The scattering parameter of the ion-sphere potential in the d wave, bounded by its Born series

In the continuum in three dimensions, H = −∇² + g v(r) (ħ = 1, mass ½), with v(r) = 1/r − 3/2 + r²/2 for r < 1 and v = 0 beyond. At zero energy and ℓ = 2 the radial function R approaches r² − a/r³. How tightly do N Born terms confine a at g = 150 and g = −29, and what changes with ℓ = 3?

Bounds are rounded outwards (lower ones down, upper ones up), as is the limit on the eigenvalues x, but coefficients in formulas go to the nearest. Percentages, except shares of μ, come from the printed numbers.

Expand R/r² = Σ(−g)ⁿfₙ from the free solution f₀ = 1. Later orders are bounded and solve −fₙ₊₁″ − 6fₙ₊₁′/r = v fₙ with fₙ₊₁′(1) = −5fₙ₊₁(1). Then a = m₀g − m₁g² + m₂g³ − …, with mₙ = fₙ₊₁(1).

v f₀ = 1/r − 3/2 + r²/2
f₁ = 3/40 − r/6 + 3r²/28 − r⁴/72
m₀ = 1/630 ≈ 0.001587302
v f₁ = 3/(40r) − 67/240 + 5r/14 − 69r²/560 − 7r³/72 + 25r⁴/336 − r⁶/144
f₂ = 127/40320 − r/80 + 67r²/3360 − 5r³/336 + 23r⁴/6720 + 7r⁵/3600 − 25r⁶/22176 + r⁸/14976
m₁ = 19/1201200 ≈ 0.00001581752
m₂ = 3637/15437822400, m₃ ≈ 4.091518×10⁻⁹, m₄ ≈ 7.623478×10⁻¹¹, m₅ ≈ 1.471415×10⁻¹², m₆ ≈ 2.893408×10⁻¹⁴

These are moments of a positive measure μ on the eigenvalues x of the Birman–Schwinger kernel K = √v (−∇²)⁻¹ √v, and a = ∫ g dμ/(1 + gx). Here Tr K = 3/40 = 0.075 and Tr K² = 17/25200 ≈ 0.00067460, which exceeds each x², so 0 < x < 1/38. For g > −38, Jensen's inequality for dμ shows that (g/630)/(1 + 57g/5720) is below a for repulsion and above it for attraction. For x dμ it gives a ≤ g/630 − (19g²/1201200)/(1 + 3637g/244188). For (1 − 38x)dμ, whose mean is (m₁ − 38m₂)/(m₀ − 38m₁) = 52991/7612668, it gives a ≥ 0.00134093g/(1 + 52991g/7612668) + 0.000246370g/(1 + g/38). With m₀m₂ − m₁² ≈ 1.2376×10⁻¹⁰, m₀m₃ − m₁m₂ ≈ 2.7680×10⁻¹² and m₁m₃ − m₂² ≈ 9.2149×10⁻¹⁵, the two-point Gauss rule sharpens the first formula to (g/630 + 0.0000196844g²)/(1 + 0.0223662g + 0.0000744584g²). Decimals are shown rounded, while these formulas, the Born sums and the bounds use unrounded ones. The tables use such rules for N moments, fixing nodes at the ends of the range as needed (Radau, Lobatto), and gaps are relative to a as found by direct integration.

At g = 150 the series diverges, its radius being below m₀/m₁ ≈ 100.4:
N | Born sum | lower | upper | gap
1 | 0.2381 | 0.048 | 0.239 | 165%
2 | −0.1178 | 0.095 | 0.167 | 62%
3 | 0.6773 | 0.1058 | 0.129 | 20%
4 | −1.394 | 0.1129 | 0.1214 | 7.4%
5 | 4.395 | 0.1140 | 0.1166 | 2.3%
6 | −12.37 | 0.11520 | 0.11607 | 0.75%
7 | 37.07 | 0.11528 | 0.115493 | 0.18%
Direct integration (uncertified) gives 0.115420, so the upper bound has 70% of the slack at N = 4.

At g = −29 the sector has no bound state, since 29 < 38:
N | Born sum | lower | upper | gap
1 | −0.04603 | −0.195 | −0.0460 | 208%
2 | −0.05933 | −0.1022 | −0.0647 | 52%
3 | −0.06508 | −0.0789 | −0.0694 | 13%
4 | −0.06797 | −0.0741 | −0.07120 | 4.1%
5 | −0.06954 | −0.07220 | −0.071521 | 0.95%
6 | −0.07041 | −0.07174 | −0.0715894 | 0.21%
7 | −0.07091 | −0.071618 | −0.0715970 | 0.029%
Direct integration (uncertified) gives −0.0715982, so the four-term sum misses by 5.1% and the Gauss rule by 0.56%.

With ℓ = 3, R approaches r³ − a/r⁴, R/r³ = Σ(−g)ⁿfₙ, f₀ = 1 and −fₙ₊₁″ − 8fₙ₊₁′/r = v fₙ with fₙ₊₁′(1) = −7fₙ₊₁(1):
v f₀ = 1/r − 3/2 + r²/2
f₁ = 3/56 − r/8 + r²/12 − r⁴/88
m₀ = 1/1848 ≈ 0.0005411255
v f₁ = 3/(56r) − 23/112 + 13r/48 − 11r²/112 − 13r³/176 + 31r⁴/528 − r⁶/176
f₂ = 4843/3104640 − 3r/448 + 23r²/2016 − 13r³/1440 + r⁴/448 + 13r⁵/10560 − 31r⁶/41184 + r⁸/21120
m₁ = 23/10090080 ≈ 2.279467×10⁻⁶
m₂ ≈ 1.592255×10⁻⁸, m₃ ≈ 1.376046×10⁻¹⁰
Now Tr K = 3/56 ≈ 0.053571 and Tr K² = 97/388080 ≈ 0.00024995, so 0 < x < 1/63. For g > −63, 0.000498319g/(1 + 0.00321078g) + 0.0000428070g/(1 + g/63) ≤ a ≤ g/1848 − (23g²/10090080)/(1 + 8339g/1193808). At g = 150 that is 0.0523 ≤ a ≤ 0.0562, around the integrated 0.05433, a gap of 7.2% instead of 20%. The Gauss rule (g/1848 + 3.75914×10⁻⁶ g²)/(1 + 0.0111593g + 0.0000175833g²) gives a ≥ 0.05399. Numerically, the largest x is 1/89.53 instead of 1/49.68, and its share of μ 12% instead of 27%.